Ground state of 4 logarithmic charges on the interval (−1, 3) beside 3 fixed charges

4 classical unit charges move on the interval (−1, 3), with the pair energy −ln|x − x′|. Each also has the energy U(x) = −ln|x + 1| − 5 ln|x| − 5 ln|x − 3|, from a charge 1 fixed at −1, a charge 5 fixed at 0 and a charge 5 fixed at 3. Find the lowest energy E₀, and how many charges lie on each side of 0.

Bounds, including the cost of any other n, are rounded outwards (lower ones down, upper ones up). Gaps come from the printed bounds.

With the order fixed, and the number n of charges left of 0, every term is convex, so the energy lies above its tangent plane and a stationary point is that sector's minimum. Following Stieltjes, let y = Π(x − x_i). The force on x_i from the other mobile charges is y″/(2y′), and must equal U′ = −1/(x + 1) − 5/x − 5/(x − 3). So (x³ − 2x² − 3x)y″ + (22x² − 16x − 30)y′ vanishes at all 4 zeros of y, and is a multiple of y. The leading power fixes the factor as 100x + λ, with λ still free.

Moving 100xy to the left leaves a tridiagonal eigenvalue problem for λ:
1 ↦ −100x
x ↦ −78x² − 16x − 30
x² ↦ −54x³ − 36x² − 66x
x³ ↦ −28x⁴ − 60x³ − 108x²
x⁴ ↦ −88x⁴ − 156x³
The leading minors of λ minus this matrix, by the three-term recursion, are
λ
λ² + 16λ − 3000
λ³ + 52λ² − 7572λ − 108000
λ⁴ + 112λ³ − 10284λ² − 655632λ + 11016000
λ⁵ + 200λ⁴ − 4796λ³ − 1787760λ² − 13605120λ + 1441152000

The last has 5 real roots. Each gives a y with a different n, as isolating its zeros in interval arithmetic shows, so every sector is covered. Σx and E use the unrounded zeros.
λ | Σx | zeros | n | E, at least
−171.584 | −2.985 | −0.955, −0.85, −0.693, −0.487 | 4 | −4.2751
−102.685 | −0.524 | −0.942, −0.808, −0.598, 1.824 | 3 | −13.6875
−37.67 | 1.797 | −0.921, −0.732, 1.422, 2.028 | 2 | −18.5655
24.965 | 4.034 | −0.878, 1.112, 1.648, 2.153 | 1 | −19.067314
86.974 | 6.249 | 0.87, 1.339, 1.797, 2.244 | 0 | −15.0584
Each sector attains its E, so −19.067314 ≤ E₀ ≤ −19.067313, with n = 1. Any other n costs at least 0.50 more. For n = 1, y ≈ x⁴ − 4.034x³ + 3.459x² + 2.883x − 3.464.

Cluster bounds, for comparison. Averaging over all subsets of m charges, E is 12/(m(m − 1)) times the mean energy of a subset in the weaker field tU, with t = (m − 1)/3. The same equation gives a subset's minimum. The last column is the gap per pair, relative to the unit coupling.
m | t | best positions | minimum | factor | lower bound | gap
2 | 1/3 | −0.877, 1.816 | −3.95282 | 6 | −23.717 | 77%
3 | 2/3 | −0.878, 1.305, 2.053 | −10.41048 | 2 | −20.821 | 29%